CH₃ torsion in 9-methylpurine: the A–E splitting

The CH₃ group of 9-methylpurine (SMILES Cn1cnc2cncnc21) turns about its C–N bond. In cm⁻¹, on 2π-periodic functions,

H = −5.29 d²/dφ² + V, V = 58(1 − cos 3φ)/2 − 5(1 − cos 6φ)/2.

V was fitted to MP2/def2-TZVP energies along a relaxed scan, and F = 5.29 comes from the reduced moment of inertia; the rounded numbers define H.

H mixes the waves exp(imφ) only within a class of m modulo 3. Let E_A and E_E be the lowest levels for m ≡ 0 and m ≡ 1, and bound δ = E_E − E_A. All claims are about this model, not about experiment.

Bounds, including derived ones, are rounded outwards (lower ones down, upper ones up). Widths, ratios and the difference of two Ritz values come from the printed numbers.

With c = cos 3φ, V = 24 − 29c + 5c² ≥ 0. The positive function exp(bc) has local energy Hψ/ψ = V + 47.61(bc − b²(1 − c²)). At b = 0.36 that is 17.82974 − 11.8604c + 11.17026c², least at c = 0.531, so by Barta's inequality both levels are at least 14.68.

In plane waves the diagonal is 5.29m² + 26.5, and m is coupled to m ± 3 by −14.5 and to m ± 6 by 1.25. For E_E keep the 3 waves m = −2, 1, 4, whose diagonal entries are 47.66, 31.79, 111.14. The lowest eigenvector of this block is about (0.477, 0.869, 0.134), and gives E_E ≤ 21.595.

Since V ≥ 0 and E_E ≤ 21.6, on the omitted waves H − E_E is at least the diagonal matrix 5.29m² − 21.6, which is 110.65 at m = −5, 237.61 at m = 7, 316.96 at m = −8 and 507.4 at m = 10, and larger beyond. Eliminating them (a Schur complement) therefore takes at most Σₘ H_am H_mb/(5.29m² − 21.6) from the block, as a matrix in a and b. The corners lose 14.5²/110.65 + 1.25²/316.96 = 1.9051 at m = −2 and 14.5²/237.61 + 1.25²/507.4 = 0.88793 at m = 4; the off-diagonal entries beside them lose −0.164 and −0.0763, and the diagonal loses 0.0207 at m = 1. With 21.267 subtracted from its diagonal, the lowered block has the positive pivots 24.49, 2.109, 0.045. So E_E ≥ 21.267.

Keeping more waves of least |m| in each class gives:

waves | E_A | E_E | δ | width/final δ | time
1 | [6, 27] | ≤ 31.8 | no bound | – | 2 ms
3 | [18.9692, 19.0345] | [21.267, 21.595] | [2.23, 2.63] | 0.17 | 8 ms
5 | [18.978500, 18.978586] | [21.334533, 21.334568] | [2.35594, 2.35607] | 5.5×10⁻⁵ | 20 ms

With 1 wave the omitted floor, 21.16 at |m| = 2, is not above the rounded upper bound 31.8, so E_E has no Schur bound. Barta's bound misses E_A by 4.3, or 1.8 times δ, and the Schur bound overtakes it with 3 waves. The two levels' brackets separate with 3 waves. The difference of two Ritz values is no bound: with 1 wave it is 4.8. For 9-methylpurine the splitting is 70.629 to 70.634 GHz, 0.445 of the free rotor's value 5.29 cm⁻¹.

Changing one thing at a time:

change | waves | E_A | δ | lower end/2.35594
CD₃ (F = 2.68) | 7 | [14.781, 14.782] | [0.4048, 0.4050] | 0.172
CT₃ (F = 1.81) | 9 | [12.403, 12.404] | [0.1057, 0.1058] | 0.0449
cos 6φ term dropped | 7 | [21.254, 21.255] | [2.29594, 2.29595] | 0.975
coefficient 58 lowered to 49 | 5 | [16.459, 16.460] | [2.813, 2.814] | 1.19
coefficient 58 raised to 67 | 7 | [21.291, 21.292] | [1.966, 1.967] | 0.834

Without the term in cos 6φ H is Mathieu's operator with q = 58/47.61 ≈ 1.21823. The deep-well formula 285.66·√(2/π)·q^(3/4)·exp(−4√q) gives 3.197, which is 1.39 times the certified 2.29594.

Gaps and ratios use the printed bounds unless stated. Intermediate decimals and uncertified values are each rounded from full precision. The final splitting is the row with 5 waves.